Jaynes–Cummings–Hubbard model on the square brush at filling 1/2

Each site of the infinite square brush (a square lattice of A sites, each with one B site hanging from it) holds any number of photons a, and one two-level atom with lowering operator σ, so that n = a†a + σ†σ counts excitations. An A site (1/2 of all) has 4 square bonds and 1 pendant bond, and a B site has 1 pendant bond.
H = −Σ_square K_ij − Σ_pendant K_ij + Σ u_i, with K_ij = a_i†a_j + h.c. and u = −20σ†σ − 20(a†σ + σ†a).
Bound e, the lowest energy per site at mean density ⟨n⟩ = 1/2.

Bounds and percentage ranges are rounded outwards (lower ends down, upper ends up), and the tail's coefficients down. Gaps and other percentages come from the printed numbers.

Anderson's bound writes H as a sum of overlapping cluster Hamiltonians h, each at least its lowest level. A chemical potential handles the density: replacing u by v = u + 32.4n shifts e by 16.2. Each h conserves N = Σ n, so small N can be diagonalized (levels at or near the minimum are rounded down, to certified floors). For the tail of large N, h is bounded by a sum of one-site floors, since ±K_ij ≤ n_i + n_j, and a tangent to the lower polariton, −10 − √(100 + 400n), gives u ≥ −4761/196 − (400/49)n.
A square bond has h = −K₁₂ + 0.2(v₁ + v₂). On |σ, σ⟩, |a, σ⟩, |a, a⟩, |aσ, 0⟩, |a², 0⟩ (symmetrized) it is [4.96, −4√2, 0, 0, 0; −4√2, 8.96, −4√2, −1, 0; 0, −4√2, 12.96, 0, −2; 0, −1, 0, 8.96, −4√2; 0, 0, −2, −4√2, 12.96]. For N = 0…2 the lowest levels are 0, −0.2921, −0.126. For whole n the floor is 3.8473n − 4.8582 ≥ 3.8n − 4.8582 on each end, so h ≥ 3.8N − 9.7164, which is at least 1.6836 from N = 3 on.
A pendant bond, from A to B, has h = −K₁₂ + 0.2v₁ + v₂. For N = 0…4 the lowest levels are 0, −0.2664, −0.038, 4.797, 9.953, and none is below 15.288 from there to N = 7. For whole n the floor is 3.8473n − 4.8582 ≥ 3.8n − 4.8582 on A and 23.236n − 24.291 ≥ 3.8n − 24.291 on B, so h ≥ 3.8N − 29.1492, which is at least 1.2508 from N = 8 on.
So e ≥ −16.2 − 0.2921 + 1/2 × (−0.2664) ≥ −16.626.

Trial states bound e from above. The best Gutzwiller product of one-site states that was found has probabilities P(0), P(1), … ≈ 0.480, 0.518, 0.002, <0.001, … with |⟨a⟩| = 0.31 and |⟨σ⟩| = 0.43 on A, and 0.523, 0.477, <0.001, … with |⟨a⟩| = 0.27 and |⟨σ⟩| = 0.43 on B. From its unrounded amplitudes, on-site energy −16.1399 and hopping −0.2827 give e ≤ −16.422. Products of clusters of 2 sites, holding all the pendant bonds, give −16.431. Those of 4 sites, holding 1/4 of the square bonds and all the pendant bonds, give −16.434.

In the table, a cluster's bonds first have equal weights within a class, each with its share of its ends. Then each u, n and bond gets its own weight. The chemical potential is optimized for every entry. Sectors up to the listed N (lower for a row's smaller clusters) are certified one by one, on symmetric states, which hold the lowest level by Perron–Frobenius. An asterisk means that the tail's floor is reached, so a higher N could do better. Gaps from the reweighted bounds to −16.434 are relative to T = 0.294, the size of the hopping energy in the cluster product.
clusters | sites | N ≤ | states in the largest sector | e ≥ (equal) | e ≥ (reweighted) | gap | seconds
bonds | 2, 2 | 18 | 72 | −16.626 | −16.626 | 65% | 0.4
pairs of adjacent bonds of one class + pendant bonds | 3, 2 | 13 | 352 | −16.565 | −16.560* | 43% | 0.7
4-rings + pendant bonds | 4, 2 | 16 | 1517 | −16.552 | −16.552 | 40% | 0.9

For the 4-rings + pendant bonds, leaving the weights of n or of u unoptimized gives −16.552 or −16.552. With all weights free, also making equivalent sites agree on every P(n) up to n = 4 gives −16.548. Thus −16.548 ≤ e ≤ −16.434, and the Gutzwiller bound is too high by 4.0% to 43% of T.

With the hopping scaled by s, using reweighted 4-rings + pendant bonds:
s | e ≥ | Gutzwiller e ≤
1/4 | −16.267 | −16.234
1/2 | −16.357 | −16.292
3/4 | −16.452 | −16.354
5/4 | −16.657 | −16.496
3/2 | −16.768 | −16.576
2 | −17.005 | −16.759
As e is concave in s, the true hopping energy at s = 1 is at least (−17.005 + 16.434)/1 = −0.571 and at most (−16.434 + 16.267)/0.75 < −0.222.